A moment bootstrap for the t–J model on the ladder with decorated rungs at n = 1/2

Spin-½ electrons move on an infinite one-dimensional lattice with sites A, B and C in each cell, and the operators c are projected so that no site is doubly occupied. Each cell's bonds, with the far end's cell offset in brackets, are of two types:
  α (legs): A–A(1), C–C(1)
  β (rungs): A–B, B–C
Coordination numbers are 3 for A and C, and 2 for B.

  H = Σ_bonds [−t T_ij + J(S_i·S_j − (1/4) n_i n_j)],

with T_ij = Σ_σ (c†_iσ c_jσ + h.c.), n_i = n_i↑ + n_i↓ and S_i the spin at i. Here t = 1 and J = 0.4. There are n = 1/2 electrons per site, or 3/2 per cell, and e is the ground-state energy per site. Which families of operators raise the lower bound on e most?

Bounds on e are rounded outwards (lower ones down, upper ones up). Gaps and percentages come from the rounded bounds.

For any operators O_a, the matrix ⟨O_a† O_b⟩ is positive semidefinite. The expectation values (moments) of a ground state averaged over the symmetries of H obey this. So the least energy of all symmetric moments that do, and that have the given density, is a lower bound, which a sum of squares certifies. Sites are named by position, so B1 is site B of cell 1. The equations of motion
  [c↑(A1), H] = −[c↑(A0) + c↑(B1) + c↑(A2)] − 0.1 [n(A0) + n(B1) + n(A2)] c↑(A1) + 0.2([S(A0) + S(B1) + S(A2)]·σ c(A1))↑ + 0.5 n(A1) [c↑(A0) + c↑(B1) + c↑(A2)] − (S(A1)·σ [c(A0) + c(B1) + c(A2)])↑,
  [c↑(B0), H] = −[c↑(A0) + c↑(C0)] − 0.1 [n(A0) + n(C0)] c↑(B0) + 0.2([S(A0) + S(C0)]·σ c(B0))↑ + 0.5 n(B0) [c↑(A0) + c↑(C0)] − (S(B0)·σ [c(A0) + c(C0)])↑
suggest which O to try, with σ the Pauli matrices.

Positive density matrices on single bonds, kept throughout, give e ≥ −1.3334. At that optimum the amplitudes g = ⟨c†_i↑ c_j↑⟩ around site A have Σg² = 3 × 0.250² ≈ 0.188, about at Pauli's limit ⟨n↑⟩(1 − ⟨n↑⟩) = 0.250 × 0.750 ≈ 0.188. Operators are taken from windows: those of radius 0 to 7, counted in bonds, around the site A0 hold 1, 4, 9, 15, 21, 27, 33 and 39 sites. Taking as O every c_i and c†_i in the largest window gives −1.0118. That optimum has Σg² = 2 × 0.178² + 0.170² ≈ 0.092. The site is empty, spin up or spin down with probabilities 0.456, 0.272 and 0.272, and Cauchy–Schwarz limits Σg² to 0.456 × 0.272 ≈ 0.124. With windows of radius 0, 1, 2, 3, 5 and 7 this bound is −1.3334, −1.1834, −1.0650, −1.0231, −1.0150 and −1.0118.

Upper bounds come from trial states. Uncorrelated sites, filled at random, have energy −1/30. A Fermi sea with one fixed spin direction on each site (a net spin of 0.25 per site) gives e ≤ −0.7379. Matrix-product states of bond dimension 16, 40 and 100 give e ≤ −0.7592, −0.7689 and −0.7721. A gap is the distance from a lower bound to −0.7721, relative to the energy −1/30 + 0.7721 ≈ 0.7388 gained over the uncorrelated sites.

Each round now tries every remaining family and keeps the best. One-site operators fill the window of radius 4, and the others that of radius 3, which has 16 bonds. Here a pair i, j is a bond; l is two bonds from i; ñ_i = n_i − 2/3. Adjoints and all spin components are included. The 5-site ρ is the density matrix of the sites A0 B0 C0 A1 C1. A ground state also has ⟨[H, O]⟩ = 0, which is tried for number-conserving O of low degree whose equation needs no new moments. Each entry is the rise of the rounded lower bound, in percent of the distance 0.2397 from −1.0118 to the upper bound, and 0 stands for anything under 0.05.
family | new moments at first | round 1 | round 2 | round 3 | round 4
{n_i, S_i, c†_i c_j} | 220 | 47.4 | 0.4 | 0.4 | 0.2
c_i c_j | 52 | 0 | 0 | 0 | 0
ñ_i c_j | 185 | 27.7 | 1.8 | 1.2 | kept
S_i c_j | 264 | 72.0 | kept | kept | kept
S_i S_j | 75 | 0 | 0 | 0 | 0
ñ_i c_l | 364 | 0.5 | 0.2 | 0.5 | 0.9
S_i S_l | 167 | 0 | 0 | 0 | 0
5-site ρ | 300 | 35.8 | 3.5 | kept | kept
⟨[H, O]⟩ = 0 | 0 | no equations | no equations | 0.1 | 0.2
Most of what {n_i, S_i, c†_i c_j} offered in round 1 is also supplied by S_i c_j. Most of what 5-site ρ offered in round 1 is also supplied by S_i c_j.

In the ladder each row adds to those above it. The last columns are some uncertified means at one optimum. Sums and limits use their unrounded values.
added | moments | largest matrix | seconds for this solve alone | lower bound | gap | T_ij on α | S_i·S_j on α | n_i n_j on α | T_ij on β | S_i·S_j on β | Σg² | its Cauchy–Schwarz limit
bonds only | 8 | 2 | <0.1 | −1.3334 | 76% | 1.000 | 0.000 | 0.000 | 1.000 | 0.000 | 0.188 | 0.125
c_i | 59 | 39 | <0.1 | −1.0118 | 32% | 0.710 | −0.142 | 0.189 | 0.679 | −0.099 | 0.092 | 0.124
S_i c_j | 323 | 71 | 0.3 | −0.8392 | 9.1% | 0.526 | −0.072 | 0.158 | 0.658 | −0.043 | 0.062 | 0.125
5-site ρ | 596 | 71 | 0.9 | −0.8309 | 8.0% | 0.536 | −0.064 | 0.198 | 0.639 | −0.031 | 0.061 | 0.125
ñ_i c_j | 874 | 103 | 2 | −0.8280 | 7.6% | 0.535 | −0.059 | 0.199 | 0.637 | −0.030 | 0.061 | 0.125
ñ_i c_l | 1590 | 153 | 7 | −0.8259 | 7.3% | 0.536 | −0.058 | 0.199 | 0.633 | −0.031 | 0.061 | 0.125
all the others at once | 2374 | 153 | 13 | −0.8254 | 7.2% | 0.535 | −0.056 | 0.199 | 0.634 | −0.030 | 0.061 | 0.125

From the bound −0.8259 after round 4, leaving out c_i costs 0.0685; S_i c_j costs 0.0403; 5-site ρ costs 0.0046; ñ_i c_j costs 0.0039; ñ_i c_l costs 0.0021.

The gap 0.0533 of the best bound splits among the terms of H by the difference of their uncertified means:
term | coefficient per site | mean in the bound | in the best trial state | part of the gap
T_ij on α bonds | −2/3 | 0.5349 | 0.4957 | 0.0261
S_i·S_j on α bonds | 4/15 | −0.0557 | −0.0762 | −0.0055
n_i n_j on α bonds | −1/15 | 0.1993 | 0.2197 | −0.0014
T_ij on β bonds | −2/3 | 0.6339 | 0.5930 | 0.0273
S_i·S_j on β bonds | 4/15 | −0.0305 | −0.0042 | 0.0070
n_i n_j on β bonds | −1/15 | 0.1484 | 0.1534 | −0.0003
These approximate parts add up to 0.0532.

Result: −0.8254 ≤ e ≤ −0.7721, a gap of 7.2%. The best mean-field energy found, −0.7379, is too high by 0.0342 to 0.0875.